Order of two Bloch levels at Γ in an orthorhombic lattice with space group Pnma

A particle in the infinite continuum has H = −∇² + V, with

V = −0.3 C₁ + 0.2 C₂ − 0.1 C₃
C₁ = cos x cos z
C₂ = sin y sin z
C₃ = sin 2x sin y

The coordinates are the phases bᵢ·r of the cell's reciprocal basis, so ∇² = ∂x² + 1.5∂y² + 0.5∂z², with energies in units of ħ²b₁²/2m. Reciprocal vectors G = (h, j, l) have integer entries, and |G|² = h² + 1.5j² + 0.5l².

At Bloch vector k = (0, 0, 0), sector A is even under (x, y, z) → (x, −y + π, z) and (−x, −y, −z), and odd under (−x + π, y + π, z + π). Sector B is odd under (−x + π, y + π, z + π), (−x + π, −y, z + π) and (−x, y + π, −z). Bound their lowest levels, E_A and E_B, and Δ = E_B − E_A.

Bounds are rounded outwards (lower ones down, upper ones up). Percentages, and bounds on Δ for this V, come from the printed numbers.

Term by term V ≥ −(0.3×1 + 0.2×1 + 0.1×1) = −0.6, and subdividing the cell proves V ≥ v = −0.415.

Sector A has symmetrized waves of kinetic energy 0.5, 1, 1.5, …, of which nine are needed.

function | kinetic energy t | mean square
f₁ = cos z | 0.5 | 1/2
f₂ = cos x | 1 | 1/2
f₃ = sin x sin y | 2.5 | 1/4
f₄ = cos x sin y sin z | 3 | 1/8
f₅ = cos x cos 2z | 3 | 1/4
f₆ = sin y sin 2z | 3.5 | 1/4
f₇ = cos 2x cos z | 4.5 | 1/4
f₈ = sin 2x sin y cos z | 6 | 1/8
f₉ = sin 3x sin y | 10.5 | 1/4

C₁f₁ = (1/2) f₂ + (1/2) f₅
C₂f₁ = (1/2) f₆
C₃f₁ = f₈
Vf₁ = −0.15 f₂ − 0.15 f₅ + 0.1 f₆ − 0.1 f₈
C₁f₂ = (1/2) f₁ + (1/2) f₇
C₂f₂ = f₄
C₃f₂ = (1/2) f₃ + (1/2) f₉
Vf₂ = −0.15 f₁ − 0.05 f₃ + 0.2 f₄ − 0.15 f₇ − 0.05 f₉

So f₁ has energy θ = 0.5, and squared couplings (after normalization) w₂ = 0.15² = 0.0225, w₅ = 0.15²/2 = 0.01125, w₆ = 0.1²/2 = 0.005 and w₈ = 0.1²/4 = 0.0025. Orthogonal to f₁ and f₂, H ≥ t + v ≥ 1.5 − 0.415 = 1.085. So E = 0.45 is a lower bound if the Schur complement of H − E on f₁ and f₂ is nonnegative. Each other function lowers that by at most the product of its couplings over t + v − E, which leaves 1/2 × [[a, b], [b, c]], with
a = 0.05 − 0.01125/2.135 − 0.005/2.635 − 0.0025/5.135 ≥ 0.0423
c = 0.55 − 0.00125/1.635 − 0.01/2.135 − 0.01125/3.635 − 0.00125/9.635 ≥ 0.5413
b = −0.15
As a > 0 and ac ≥ b², E_A ≥ 0.45. From above, f₁ + u f₂ has energy (0.5 − 0.3 u + u²)/(1 + u²), and u = 0.28 gives E_A ≤ 0.459.

Sector B starts at t = 0.5, 1.5, 1.5, …, of which nine are needed.

function | t | mean square
g₁ = sin z | 0.5 | 1/2
g₂ = sin y | 1.5 | 1/2
g₃ = cos x sin y cos z | 3 | 1/8
g₄ = cos x sin 2z | 3 | 1/4
g₅ = sin y cos 2z | 3.5 | 1/4
g₆ = sin 2x | 4 | 1/2
g₇ = sin 2x sin y sin z | 6 | 1/8
g₈ = cos 2y sin z | 6.5 | 1/4
g₉ = sin 2x cos 2y | 10 | 1/4

C₁g₁ = (1/2) g₄
C₂g₁ = (1/2) g₂ − (1/2) g₅
C₃g₁ = g₇
Vg₁ = 0.1 g₂ − 0.15 g₄ − 0.1 g₅ − 0.1 g₇
C₁g₂ = g₃
C₂g₂ = (1/2) g₁ − (1/2) g₈
C₃g₂ = (1/2) g₆ − (1/2) g₉
Vg₂ = 0.1 g₁ − 0.3 g₃ − 0.05 g₆ − 0.1 g₈ + 0.05 g₉

Here θ = 0.5, and w₂ = 0.1² = 0.01, w₄ = 0.15²/2 = 0.01125, w₅ = 0.1²/2 = 0.005 and w₇ = 0.1²/4 = 0.0025. Keeping g₁ and g₂, with E = 0.4822 below 1.5 − 0.415:
a = 0.0178 − 0.01125/2.1028 − 0.005/2.6028 − 0.0025/5.1028 ≥ 0.01003
c = 1.0178 − 0.0225/2.1028 − 0.0025/3.1028 − 0.005/5.6028 − 0.00125/9.1028 ≥ 1.00526
b = 0.1
As a > 0 and ac ≥ b², E_B ≥ 0.4822. From above, g₁ + u g₂ has energy (0.5 + 0.2 u + 1.5 u²)/(1 + u²), and u = −0.099 gives E_B ≤ 0.4901.

So far 0.0232 ≤ Δ ≤ 0.0401, which already puts A lower. Now let P project on a sector's n functions of least kinetic energy, listed above or not. Ritz's upper bound ignores the rest. Schur's lower bound keeps the couplings to them, but lowers V to −0.415 among them. Aronszajn's lowers W = V + 0.415 ≥ 0 to WP(PWP)⁻¹PW, and also bounds the second level, which Temple's inequality needs.

sector | n | Ritz (upper) | Schur | Aronszajn | Temple | (upper − best lower)/splitting | time
A | 1 | 0.500 | 0.381 | 0.401 | 0.319 | 313% | 4 ms
A | 3 | 0.4585 | 0.4507 | 0.4509 | 0.4250 | 24% | 4 ms
A | 7 | 0.45252 | 0.45176 | 0.45177 | 0.44650 | 2.4% | 3 ms
A | 16 | 0.451837 | 0.451822 | 0.451822 | 0.451616 | 0.047% | 5 ms
A | 36 | 0.45182319 | 0.45182315 | 0.45182315 | 0.45182242 | 0.00013% | 8 ms
B | 1 | 0.500 | 0.475 | 0.477 | 0.450 | 73% | 5 ms
B | 3 | 0.4901 | 0.4822 | 0.4824 | 0.4710 | 24% | 5 ms
B | 7 | 0.48393 | 0.48341 | 0.48341 | 0.48130 | 1.6% | 6 ms
B | 16 | 0.4834552 | 0.4834511 | 0.4834512 | 0.4834197 | 0.013% | 4 ms
B | 39 | 0.48345139 | 0.48345136 | 0.48345136 | 0.48345116 | 9.5×10⁻⁵% | 7 ms

Hence 0.03162817 ≤ Δ ≤ 0.03162824, and A is lower. Among all the levels at this k (uncertified), E_A is band 2 and E_B is band 3.

First-order perturbation theory gives Δ = 0, missing the splitting. Second order gives 0.5 − 0.0225/0.5 − 0.01125/2.5 − 0.005/3 − 0.0025/5.5 ≈ 0.448379 for A, which is provably too low, by about 11% of |Δ|. For B it gives 0.5 − 0.01/1 − 0.01125/2.5 − 0.005/3 − 0.0025/5.5 ≈ 0.483379, which is provably too low, by about 0.23% of |Δ|.

With λV in place of V, the two unrounded second-order sums predict Δ ≈ 0.035 λ².

λ | predicted | certified Δ
−1 | 0.0350 | [0.0316, 0.0317]
0.25 | 0.00219 | [0.00217, 0.00218]
0.5 | 0.00875 | [0.00851, 0.00852]
1 | 0.0350 | [0.0316, 0.0317]
2 | 0.140 | [0.101, 0.102]
4 | 0.560 | [0.250, 0.251]